Exactly solvable pieces for the spin-1 Heisenberg model on a 2/5-depleted body-centred cubic lattice, J = (1/4, 1)

Spins 1 sit on an infinite body-centred cubic lattice with 2/5 of its sites removed. Its 3D cell has three sites (A, B1, B2), and B1(1,0,0) is B1 shifted by (1,0,0) cells. Each cell's seven bonds form two symmetry classes:
class 1, J₁ = 1/4: A–B1, A–B1(1,0,0), A–B1(0,−1,0), A–B2, A–B2(1,0,0), A–B2(1,1,0) (making sheets)
class 2, J₂ = 1: B1–B2(0,0,−1) (making dimers)
H = Σ J Sᵢ·Sⱼ counts each bond once, with ħ = 1. Bound the ground-state energy per site, e.

Decimal bounds are rounded outwards (lower ones down, upper ones up). Gaps and percentages come from the printed numbers.

Let cₖ be the mean of ⟨S·S⟩ over class k. The classes have 2 and 1/3 bonds per site, so e = (1/2)c₁ + (1/3)c₂. An operator inequality on a small piece, averaged over its symmetry copies, constrains c₁ and c₂ in any state. Minimizing e under such constraints gives a lower bound. A piece's sites are numbered as listed, and a sum of spins shares its letter with its quantum number.

Single bonds allow −2 ≤ c₁, c₂ ≤ 1, so e ≥ −5/3, with the optimum c = (−2, −2).

Stars.
(a) On the two-arm star {B1, A, B2(0,0,−1)}, K = S₂+S₃ and T = S₁+K give S₁·K = (1/2)T(T+1) − (1/2)K(K+1) − 1, with minimum −3 at (K, T) = (2, 1) (next −2 at (1, 0), then −1 at (1, 1) and (2, 2)). Its bonds 1–2 (class 1) and 1–3 (class 2) give c₁ + c₂ ≥ −3, which the last optimum's −4 violates.
(b) On the three-arm star {B1, A, A(−1,0,0), B2(0,0,−1)}, K = S₂+S₃+S₄ and T = S₁+K give S₁·K = (1/2)T(T+1) − (1/2)K(K+1) − 1, with minimum −4 at (K, T) = (3, 2) (next −3 at (2, 1), then −2 at (1, 0)). Its bonds 1–2, 1–3 (class 1) and 1–4 (class 2) give 2c₁ + c₂ ≥ −4, which the last optimum's −6 violates.
By (a) and (b), e = (1/6)(c₁ + c₂) + (1/6)(2c₁ + c₂) ≥ −1/2 − 2/3 = −7/6, now at c = (−1, −2).

Complete multipartite pieces.
(c) On the square {A, A(1,0,0), B1(1,0,0), B2(1,0,0)} (opposite corners first), K = S₁+S₂, L = S₃+S₄ and T = K+L give K·L = (1/2)T(T+1) − (1/2)L(L+1) − (1/2)K(K+1), with minimum −6 at (K, L, T) = (2, 2, 0) (next −5 at (2, 2, 1)). Its four bonds of class 1 give 4c₁ ≥ −6, which the last optimum's −4 satisfies.
They gain nothing, as c = (−1, −2) still satisfies the one inequality kept for these pieces.

Trial states give upper bounds.
Put B1 and B2 down and A up, reversing with each step along the third axis. Then 6 of 6 and 1 of 1 bonds are antiparallel, so c = (−1, −1) and e ≤ −5/6 < −0.8333.
On each antiparallel bond of class 2, with i up and j down, now apply exp(−2iθ SˣᵢSʸⱼ), and write s = sin θ, u = cos θ. These gates commute, and a partner of spin S shortens a site's mean spin by u^(2S). Summing 2S over a site's partners gives m = 0 (A) and 2 (B1, B2). With g = uᵐ⁻¹, a gated bond's ⟨S·S⟩ is multiplied by gᵢgⱼ + s(gᵢ + gⱼ), and any other's by u^(2S) for each partner that its ends don't share:
  c₁ = −u²
  c₂ = −u² − 2su
At s = 0.33, c ≈ (−0.8911, −1.5141) and e ≤ −0.9502.
Or isolate the bond {B1, B2(0,0,−1)}, repeated in every cell, and leave the other spin unpolarized. Rotation-averaged ground states make all other bonds vanish. So e ≤ (−2)/3 = −2/3 < −0.6666.

Each row keeps the pieces above it, except in the last column. Gaps run from the exact fractions above to the −0.9502 of the gated state, relative to its magnitude.
pieces added | inequalities kept for these pieces (the strongest for each left side) | e ≥ | gap | e ≥ from these and single bonds
single bonds | 4 | −1.6667 | 75% | −1.6667
stars | 4 | −1.1667 | 23% | −1.1667
complete multipartite pieces | 1 | −1.1667 | 23% | −1.4167
The last column also rests on:
  for complete multipartite pieces, e = (1/3)c₂ + (1/8)(4c₁) ≥ −2/3 − 3/4 = −17/12
Of the inequalities kept in all rows together, two aren't printed above, as no bound in the table needs them.

So −1.1667 ≤ e ≤ −0.9502. The gated state leaves slack 0.5948 in (a) and 0.7037 in (b). Multiplied by 1/6 and 1/6, that is 46% and 54% of the gap of 0.2165. With e ≤ −0.9502, the inequalities above force −1.500 ≤ c₁ ≤ −0.567; c₂ ≤ −0.600.

Varying J₁ alone also uses:
  3c₁ + c₂ ≥ −5, from equal weights on the four-arm star {B1, A, A(−1,0,0), A(0,1,0), B2(0,0,−1)}
  6c₁ ≥ −7, from equal weights on the six-arm star {A, B1, B2, B1(1,0,0), B1(0,−1,0), B2(1,0,0), B2(1,1,0)}
The bound is then a broken line:
J₁ | optimal c | e ≥
0 to 1/2 | (−1, −2) | −2/3 − 2J₁
1/2 to 2 | (−7/6, −3/2) | −1/2 − (7/3)J₁